Three proposed lower bounds for one electron and charges 3/2 and 1 at R = 1.2

In atomic units and in the continuum, h = −∇²/2 − 3/(2r₁) − 1/r₂, with the centres fixed 1.2 apart. E is its lowest level.
Test these claims.
(a) The 1s orbital of the first centre is that atom's exact ground state, so perturbing it to first order gives E ≥ −9/8 − 1·(1 − 2.8·e^(−3.6))/1.2.
(b) exp(−3r₁/2 − r₂) has the local energy −13/8 − (3/2)·cos θ, with θ the angle at the electron. Where r₁ = r₂ = 1.2, θ = 60°, and the electron is mostly closer, so E ≥ −13/8 − 3/4.
(c) The first atom has at least −9/8, and by Newton's theorem its cloud feels at most 1/1.2 from the other centre, so E ≥ −9/8 − 1/1.2.

Final and intermediate bounds are rounded outwards (lower ones down, upper ones up) unless marked otherwise, with their coefficients and those of P rounded in the safe direction. The gap comes from the printed bounds.

1. A bound that holds. Put ξ = (r₁ + r₂)/1.2, η = (r₂ − r₁)/1.2, x = (1 − η)/2 and ψ = (ξ + c)^σ·e^(βη − pξ)P(x), with σ = 3/(2p) − 1. Then hψ/ψ + 2p²/1.2² = (GP/P − f)/(2r₁r₂), where y = 1/(ξ + c),
f = σ[2pc + σ + 1 − 2(p(c² − 1) + cσ)y + (σ − 1)(c² − 1)y²] and GP = x(1 − x)(4(p² − β²)P + 4βP′ − P″) + (1 − 2x)((2β − 0.6)P − P′).
By Barta's inequality, P > 0 and GP ≥ P·max f prove that h is at least −2p²/R², with R the distance between the centres. P comes from the power series, and a polynomial is nonnegative on [0, 1] if its coefficients' running sums are.
At p = 1.22, σ = 3/2.44 − 1 ≈ 0.22951, and c = 0.9 gives f ≤ 0.787 + 0.012y + 0.034y² ≤ 0.803 for 0 < y ≤ 1/1.9.
With β = 0.5, P = 1 − 0.41x + 0.67x² + 0.06x³ + 0.2x⁴ has GP − 0.803P = 0.007 − 0.00117x + 0.053414x² − 0.010292x³ + 2.089704x⁴ − 1.066496x⁵ − 0.99072x⁶, with running sums 0.007, 0.00583, 0.059244, 0.048952, 2.138656, 1.07216, 0.08144.
So E ≥ −2·1.22²/1.2² = −3721/1800 ≥ −2.0673.

2. A trial state. Take e^(−1.1ξ)Y with Y = 1 + 0.4η + 0.3η². The volume element is (ξ² − η²)dξ dη. So for charges Z₁ and Z₂ and a decay rate w in ξ, ⟨h⟩ = 2⟨w²(ξ² − 1) + (1 − η²)Y′²/Y² − R(Z₁ + Z₂)ξ − R(Z₁ − Z₂)η⟩/(R²⟨ξ² − η²⟩), with separate averages over ξ and η. The weight e^(−2.2ξ) on ξ > 1 gives ⟨ξ⟩ = 16/11 and ⟨ξ²⟩ = 281/121. Also
Y² = 1 + 0.8η + 0.76η² + 0.24η³ + 0.09η⁴ and (1 − η²)Y′² = 0.16 + 0.48η + 0.2η² − 0.48η³ − 0.36η⁴.
The weight Y² has mean 1907/1500 on |η| < 1, and gives ⟨η⟩ = 472/1907, ⟨η²⟩ = 5231/13349 and ⟨(1 − η²)Y′²/Y²⟩ = 232/1907. So
⟨h⟩ ≈ 2(1.1²·1.32231 + 0.121657 − 3·1.45455 − 0.6·0.247509)/(1.2²(2.32231 − 0.391865)), and ⟨h⟩ ≤ −2.0076.

3. The claims.
(a) comes to −1.8946 (rounded down), and is false: the trial state lies at least 0.113 below it. E is concave in the second charge, so its tangent is an upper bound.
(b) comes to −2.375. That's true, as E ≥ −2.0673, but the argument fails. Barta's bound needs the least local energy anywhere, however unlikely the place. On the axis beyond either centre θ = 0, which gives −25/8.
(c) comes to −1.9584 (rounded down), and is false: the trial state lies at least 0.0492 below it. Newton's theorem needs a spherical cloud, and the electron can move towards the other centre.

Result: −2.0673 ≤ E ≤ −2.0076. The gap is 3.0% of the trial state's total binding, 2.0076.